Moment hierarchy for the spin-1/2 Heisenberg model on the pendant-spin dice lattice, J = (1, 1, 1)

Spins 1/2 sit on the infinite dice lattice with one extra site hanging from every site. Its 2D cell has six sites (A, B1, B2, C1, C2, D), and B1(1,0) is B1 shifted by (1,0) cells. Each cell's nine bonds form three symmetry classes:
class 1, J₁ = 1: A–B1, A–B1(1,0), A–B1(0,1), A–B2, A–B2(−1,0), A–B2(0,−1) (making a connected net)
class 2, J₂ = 1: B1–C2, B2–C1 (to the pendant sites, making dimers)
class 3, J₃ = 1: A–D (to the pendant sites, making dimers)
H = Σ J Sᵢ·Sⱼ counts each bond once, with ħ = 1. Bound the ground-state energy per site, e.

Bounds and proved ranges are rounded outwards (lower ends down, upper ends up), and a tiny safety margin can shift even round values. Gaps and percentages come from the printed numbers.

Let c₁, c₂, c₃ be the means of ⟨S·S⟩ over each class. Then e = c₁ + (1/3)c₂ + (1/6)c₃. Squares give a first bound. Their four-spin terms cancel by S×S = iS, and an unbonded pair is given its extreme S·S.
Let S be A's spin, and L₁ the sum over B1, B1(1,0), B1(0,1), B2, B2(−1,0), B2(0,−1) and L₃ the spin of D. For U = −2.34 S − 0.2 L₁ − 0.5 L₃ + iS×(0.4 L₁ + L₃) and V = 1.17 + S·(0.4 L₁ + L₃),
  0 ≤ U†·U + V² = 5.4756 + 3.424 S·L₁ + 7.36 S·L₃ + 0.16 L₁² + 0.8 L₁·L₃ + L₃².
On average S·L₁ = 6c₁, S·L₃ = c₃, L₁² ≤ 12, L₁·L₃ ≤ 1.5 and L₃² = 0.75, so 20.544 c₁ + 7.36 c₃ ≥ −9.3456.
Let S be B1's spin, and L₁ the sum over A, A(−1,0), A(0,−1) and L₂ the spin of C2. For U = −1.91 S − 0.22 L₁ − 0.5 L₂ + iS×(0.44 L₁ + L₂) and V = 0.96 + S·(0.44 L₁ + L₂),
  0 ≤ U†·U + V² = 3.657675 + 2.9788 S·L₁ + 5.65 S·L₂ + 0.1936 L₁² + 0.88 L₁·L₂ + L₂².
On average S·L₁ = 3c₁, S·L₂ = c₂, L₁² ≤ 3.75, L₁·L₂ ≤ 0.75 and L₂² = 0.75, so 8.9364 c₁ + 5.65 c₂ ≥ −5.793675.
Multiplying by 0.02301 and 0.059 and adding gives e ≥ −0.55687 + R, with the remainder R = 0.00004 c₁ − 0.00002 c₂ − 0.00269 c₃ (rounded away from zero). Since c₁ ≥ −3/4, c₂ ≤ 1/4 and c₃ ≤ 1/4, R ≥ −0.00071. So e ≥ −0.5576.

Any state bounds e from above. These repeat a unit along the given cell vectors, perhaps with commuting or disjoint gates on top, so that interval arithmetic can evaluate them on the infinite lattice.
optimized unit | repeated by | e ≤
six unentangled spins | (1,0) (0,1) | −0.375 + 10⁻⁶
six spins with 9 commuting gates exp(−iθSᶻSᶻ), one a bond, in local axes | (1,0) (0,1) | −0.4839
one 16-site and one 2-site cluster | (1,1) (1,−2) | −0.4717
one 16-site and one 8-site cluster joined by three 4-site gates | (2,0) (0,2) | −0.4883

The matrix ⟨P†Q⟩ over any list of operators is positive semidefinite in every state. A ground state averaged over symmetries keeps its energy, so entries can be equated under translations and 12 point operations, and many vanish or coincide by spin symmetries and time reversal. Optimizing over the remaining entries, or moments, is a semidefinite program, whose dual certificate is verified in interval arithmetic. Lists are centred on A, B1, C1 and D, with 1 included, and reach is the sum of an operator's sites' distances from the centre, in bonds. For example, with A, B1, D as sites 0 to 2, the matrix's real part, summed over components, includes
P \ Q | S₀ | S₁ | S₂ | iS₀×S₁ | iS₀×S₂
S₀ | 3/4 | c₁ | c₃ | −c₁ | −c₃
S₁ | c₁ | 3/4 | ⟨S₁·S₂⟩ | c₁ | 0
S₂ | c₃ | ⟨S₁·S₂⟩ | 3/4 | 0 | c₃
iS₀×S₁ | −c₁ | c₁ | 0 | 3/8 − (1/2)c₁ | (1/2)⟨S₁·S₂⟩
iS₀×S₂ | −c₃ | 0 | c₃ | (1/2)⟨S₁·S₂⟩ | 3/8 − (1/2)c₃

rung | operators added (how many at each centre) | moments | e ≥ | relative gap to −0.4883 | uncertified c₁, c₂, c₃ | seconds
1 | Sᵢ to reach 1 (8+5+2+2) | 9 | −1.1251 | 130% | −0.75, −0.75, −0.75 | <0.1
2 | Sᵢ to reach 4 (74+74+41+44) | 104 | −1.1251 | 130% | −0.75, −0.75, −0.75 | 0.2
3 | Sᵢ·Sⱼ on bonds to reach 3 (25+22+4+7) | 135 | −0.7404 | 52% | −0.46, −0.59, −0.53 | 0.2
4 | Sᵢ×Sⱼ on bonds to reach 5 (55+55+22+25) | 306 | −0.5220 | 6.9% | −0.29, −0.51, −0.40 | 0.7
5 | rank-2 SᵢSⱼ on bonds to reach 3 (25+22+4+7) | 306 | −0.5220 | 6.9% | −0.29, −0.51, −0.40 | 0.9
6 | products of spins two steps apart to reach 2 (99+63+9+18) | 787 | −0.5111 | 4.7% | −0.26, −0.54, −0.40 | 2
7 | three-spin products to reach 3 (156+96+12+24) | 1372 | −0.5085 | 4.1% | −0.26, −0.54, −0.40 | 6
8 | Sᵢ to reach 6 (164+164+113+116); Sᵢ·Sⱼ on bonds to reach 5 (55+55+22+25); Sᵢ×Sⱼ on bonds to reach 7 (103+97+55+55); rank-2 SᵢSⱼ on bonds to reach 5 (55+55+22+25); products of spins two steps apart to reach 4 (315+288+63+99) | 4300 | −0.5060 | 3.6% | −0.26, −0.54, −0.40 | 73
Rank 2 is the symmetric traceless part of the tensor product, and pairs two steps apart get all three products. Three-spin products live on connected triples, as Sᵢ(Sⱼ·Sₖ) and Sᵢ·(Sⱼ×Sₖ). The levels of a two-arm star require c₁ + c₂ ≥ −1, but rungs 1, 2 and 3 have −1.50, −1.50 and −1.05. Rung 4 has −0.80.

Starting from rung 7's −0.5085, each group of operators is either dropped or extended by one shell, and the extensions' gains were used to choose rung 8:
operators | e ≥ if dropped | next reach (how many) | moments | e ≥ if extended
Sᵢ | −0.5147 | 5 (116+113+74+74) | 1824 | −0.5079
Sᵢ·Sⱼ on bonds | −0.5085 | 5 (55+55+22+25) | 1527 | −0.5085
Sᵢ×Sⱼ on bonds | −0.5152 | 7 (103+97+55+55) | 1780 | −0.5079
rank-2 SᵢSⱼ on bonds | −0.5085 | 5 (55+55+22+25) | 1527 | −0.5085
products of spins two steps apart | −0.5109 | 4 (315+288+63+99) | 2651 | −0.5073
three-spin products | −0.5111 | 4 (180+108+12+24) | 1626 | −0.5084
Dropping Sᵢ×Sⱼ on bonds costs most, 0.0067 or 33% of that rung's gap. Of the extensions that were run, that of products of spins two steps apart gains most, 0.0012 or 5.9% of that rung's gap. Adding Sᵢ·Sⱼ on bonds gained 0.3847 at first, but none of that is lost by dropping them now.

Rung 8 raises the −0.5576 worked out above to −0.5060, with a separate certificate that isn't printed. So −0.5060 ≤ e ≤ −0.4883, which is 0.1133 to 0.1310 below the unentangled state's −0.375. Quantum Monte Carlo on 864 sites at temperature 1/40 gives an uncertified −0.4974 ± 0.0001, 49% of the way from the lower bound to the upper. Minimizing and maximizing a mean under rung 7 and e ≤ −0.4883 bounds it too.
symmetry-averaged mean | rung 8, uncertified | best trial state | proved range
c₁ | −0.260 | −0.249 | −0.312 to −0.175
c₂ | −0.537 | −0.521 | −0.658 to −0.381
c₃ | −0.403 | −0.396 | −0.586 to −0.189
S·S on A–C1 (2 steps) | 0.202 | not run | 0.129 to 0.238
S·S on A–A(1,0) (2 steps) | 0.180 | not run | 0.055 to 0.243
S·S on A–B1(1,1) (3 steps) | −0.153 | not run | −0.263 to 0.004
S·S on A–D(1,0) (3 steps) | −0.205 | not run | not run
S·S on A–C1(1,−1) (4 steps) | 0.164 | not run | not run

At other values of J₂, rung 7 and a state with commuting gates, its repeating unit and angles chosen afresh for each row, give these bounds, beside the rung's uncertified means:
J₂ | e ≥ | e ≤ | relative gap | c₁ | c₂ | c₃ | S·S on A–C1
0.25 | −0.3932 | −0.3810 | 3.2% | −0.31 | −0.37 | −0.35 | 0.23
0.5 | −0.4266 | −0.4099 | 4.1% | −0.29 | −0.43 | −0.36 | 0.22
0.75 | −0.4653 | −0.4444 | 4.7% | −0.28 | −0.49 | −0.38 | 0.21
1.25 | −0.5549 | −0.5274 | 5.2% | −0.24 | −0.57 | −0.43 | 0.19
1.5 | −0.6040 | −0.5744 | 5.2% | −0.23 | −0.60 | −0.46 | 0.18
2 | −0.7080 | −0.6758 | 4.8% | −0.19 | −0.64 | −0.52 | 0.16